A sum of squares for the XY model in a field on an infinite comb

Each site has a spin ½ with Pauli matrices X, Y, Z, and a string is a product of these. H is the sum of h over all shifts of the site numbers by multiples of 2. Enclose the ground-state energy per cell, e₀, for
  (a) h = 3X₁X₂ + 3X₁X₃ + Y₁Y₂ − 2Y₁Y₃ − 4Z₁ − Z₂
  (b) h = 4X₁X₂ + 4X₁X₃ + 4Y₁Y₂ + 4Y₁Y₃ − 3X₁ − 3X₂

Bounds are rounded outwards (lower ones down, upper ones up). Unless stated otherwise, percentages come from the rounded numbers as printed.

(a) Giving each term its own lowest eigenvalue, e₀ ≥ −14. The aim is to write the energy as a constant plus squares A†A, whose means cannot be negative. H is unchanged by shifts. Average the ground state over them, and write ≃ between operators that then have equal means. In A†A, two strings with real coefficients leave a cross term only if they commute, and a relative factor i reverses that. Take
  A₁ = 10 − 4Y₁Y₃ + 6X₃X₅ + 2Y₃Y₄ − 8Z₃ − 4iY₃X₄ + 2iY₁Z₃X₄ + 3X₄X₅
    A₁†A₁ = 249 − 80Y₁Y₃ + 120X₃X₅ + 40Y₃Y₄ − 160Z₃ + 60X₄X₅ − 16Y₁Y₄ + 116X₃X₄ − 16Z₄ ≃ 249 − 80Y₁Y₃ + 120X₁X₃ + 40Y₁Y₂ − 160Z₁ + 60X₂X₃ − 16Y₁Y₄ + 116X₁X₂ − 16Z₂
  A₂ = 8 − 3Z₄ + 2Y₁Y₄ − 7X₄X₅
    A₂² = 126 − 48Z₄ + 32Y₁Y₄ − 112X₄X₅ ≃ 126 − 48Z₂ + 32Y₁Y₄ − 112X₂X₃
Let W = 2A₁†A₁ + A₂², and compare it with the energy term by term:
operator | coefficient in W | in 80h
X₁X₂ | 2·116 = 232 | 240
X₁X₃ | 2·120 = 240 | 240
Y₁Y₂ | 2·40 = 80 | 80
Y₁Y₃ | 2·(−80) = −160 | −160
Z₁ | 2·(−160) = −320 | −320
Z₂ | 2·(−16) − 48 = −80 | −80
X₂X₃ | 2·60 − 112 = 8 | 0
Y₁Y₄ | 2·(−16) + 32 = 0 | 0
1 | 2·249 + 126 = 624 | 0
So 80h ≃ W − 624 + 8X₁X₂ − 8X₂X₃. As ⟨W⟩ ≥ 0 and no string's mean exceeds 1 in size, e₀ ≥ (−624 − 8 − 8)/80 = −8.

For an upper bound, take these blocks side by side (unnormalized, with Z = 1 on ↑), repeated every four sites:
  7|↑↑↑⟩ − 5|↑↑↓⟩ + 4|↑↓↑⟩ − 2|↑↓↓⟩ − 4|↓↑↑⟩ + 3|↓↑↓⟩ − 3|↓↓↑⟩ + 2|↓↓↓⟩ on sites 3, 5 and 6, with ⟨X₃⟩ = −59/66, ⟨Y₃⟩ = ⟨Y₅⟩ = 0, ⟨Z₃⟩ = 14/33, ⟨X₅⟩ = 28/33, ⟨Z₅⟩ = 1/2, ⟨Z₆⟩ = 4/11, ⟨X₃X₅⟩ = −53/66, ⟨Y₃Y₅⟩ = 3/22, ⟨X₅X₆⟩ = −17/22, ⟨Y₅Y₆⟩ = −7/66
  3|↑⟩ + 2|↓⟩ on site 4, with ⟨X₄⟩ = 12/13, ⟨Y₄⟩ = 0, ⟨Z₄⟩ = 5/13
A term's mean is the product of its parts' means in the blocks. The terms of h and of its shift by 2 give e₀ ≤ [3·(−17/22) + 3·(28/33)·(−59/66) − 7/66 − 4·(1/2) − 4/11 + 3·(−59/66)·(12/13) + 3·(−53/66) − 2·(3/22) − 4·(14/33) − 5/13]/2 ≤ −7.1511.

Hence −8 ≤ e₀ ≤ −7.1511, a gap of 12% of the trial energy's depth below the spectrum's mean (at 0). A ring of 12 sites gives −7.340 (uncertified). Of the unrounded lower bound's slack in that ring, in shares rounded to add up, the squares in turn hold 53%, 40%, and the leftover terms 7%.

(b) Term by term, e₀ ≥ −22. Average as before. Take
  A₁ = 7 + 8X₁X₂ + 6Y₁Y₂ − 6X₁ − 6X₂ − 6Z₁Z₂
    A₁² = 257 + 256X₁X₂ + 180Y₁Y₂ − 180X₁ − 180X₂ − 180Z₁Z₂
  A₂ = 15 + 8X₁X₃ + 2Y₃Y₄ + 8Y₃Y₅ − Y₂Y₃ + 6Z₃Z₄
    A₂² = 394 + 240X₁X₃ + 60Y₃Y₄ + 240Y₃Y₅ − 30Y₂Y₃ + 180Z₃Z₄ + 32Y₄Y₅ − 4Y₂Y₄ − 24X₃X₄ − 16Y₂Y₅ ≃ 394 + 240X₁X₃ + 60Y₁Y₂ + 240Y₁Y₃ + 2Y₂Y₃ + 180Z₁Z₂ − 4Y₂Y₄ − 24X₁X₂ − 16Y₂Y₅
Let W = A₁² + A₂²:
operator | in W | in 60h
X₁X₂ | 256 − 24 = 232 | 240
X₁X₃ | 240 | 240
Y₁Y₂ | 180 + 60 = 240 | 240
Y₁Y₃ | 240 | 240
X₁ | −180 | −180
X₂ | −180 | −180
Z₁Z₂ | −180 + 180 = 0 | 0
Y₂Y₃ | 2 | 0
Y₂Y₄ | −4 | 0
Y₂Y₅ | −16 | 0
1 | 257 + 394 = 651 | 0
So 60h ≃ W − 651 + 8X₁X₂ − 2Y₂Y₃ + 4Y₂Y₄ + 16Y₂Y₅. Thus e₀ ≥ (−651 − 8 − 2 − 4 − 16)/60 = −11.35.

For an upper bound, take these blocks side by side, repeated every four sites:
  −3i|↑↑↑⟩ + (−5 − 3i)|↑↑↓⟩ + 7|↑↓↑⟩ + (3 − 5i)|↑↓↓⟩ − 5|↓↑↑⟩ + (−4 + 6i)|↓↑↓⟩ + (1 − 6i)|↓↓↑⟩ + (−3 − 2i)|↓↓↓⟩ on sites 3, 5 and 6, with ⟨X₃⟩ = 20/253, ⟨Y₃⟩ = −240/253, ⟨X₅⟩ = −10/253, ⟨Y₅⟩ = 222/253, ⟨X₆⟩ = 118/253, ⟨X₃X₅⟩ = −76/253, ⟨Y₃Y₅⟩ = −232/253, ⟨X₅X₆⟩ = −90/253, ⟨Y₅Y₆⟩ = −210/253
  5|↑⟩ + (3 + 4i)|↓⟩ on site 4, with ⟨X₄⟩ = 3/5, ⟨Y₄⟩ = 4/5
The terms of h and of its shift by 2 give e₀ ≤ [4·(−90/253) + 4·(−10/253)·(20/253) + 4·(−210/253) + 4·(222/253)·(−240/253) − 3·(−10/253) − 3·(118/253) + 4·(20/253)·(3/5) + 4·(−76/253) + 4·(−240/253)·(4/5) + 4·(−232/253) − 3·(20/253) − 3·(3/5)]/2 ≤ −9.5591.

Hence −11.35 ≤ e₀ ≤ −9.5591, a gap of 19% of the trial energy's depth below the spectrum's mean (at 0). A ring of 12 sites gives −10.263. The squares hold 11%, 69%, and the leftover terms 20%.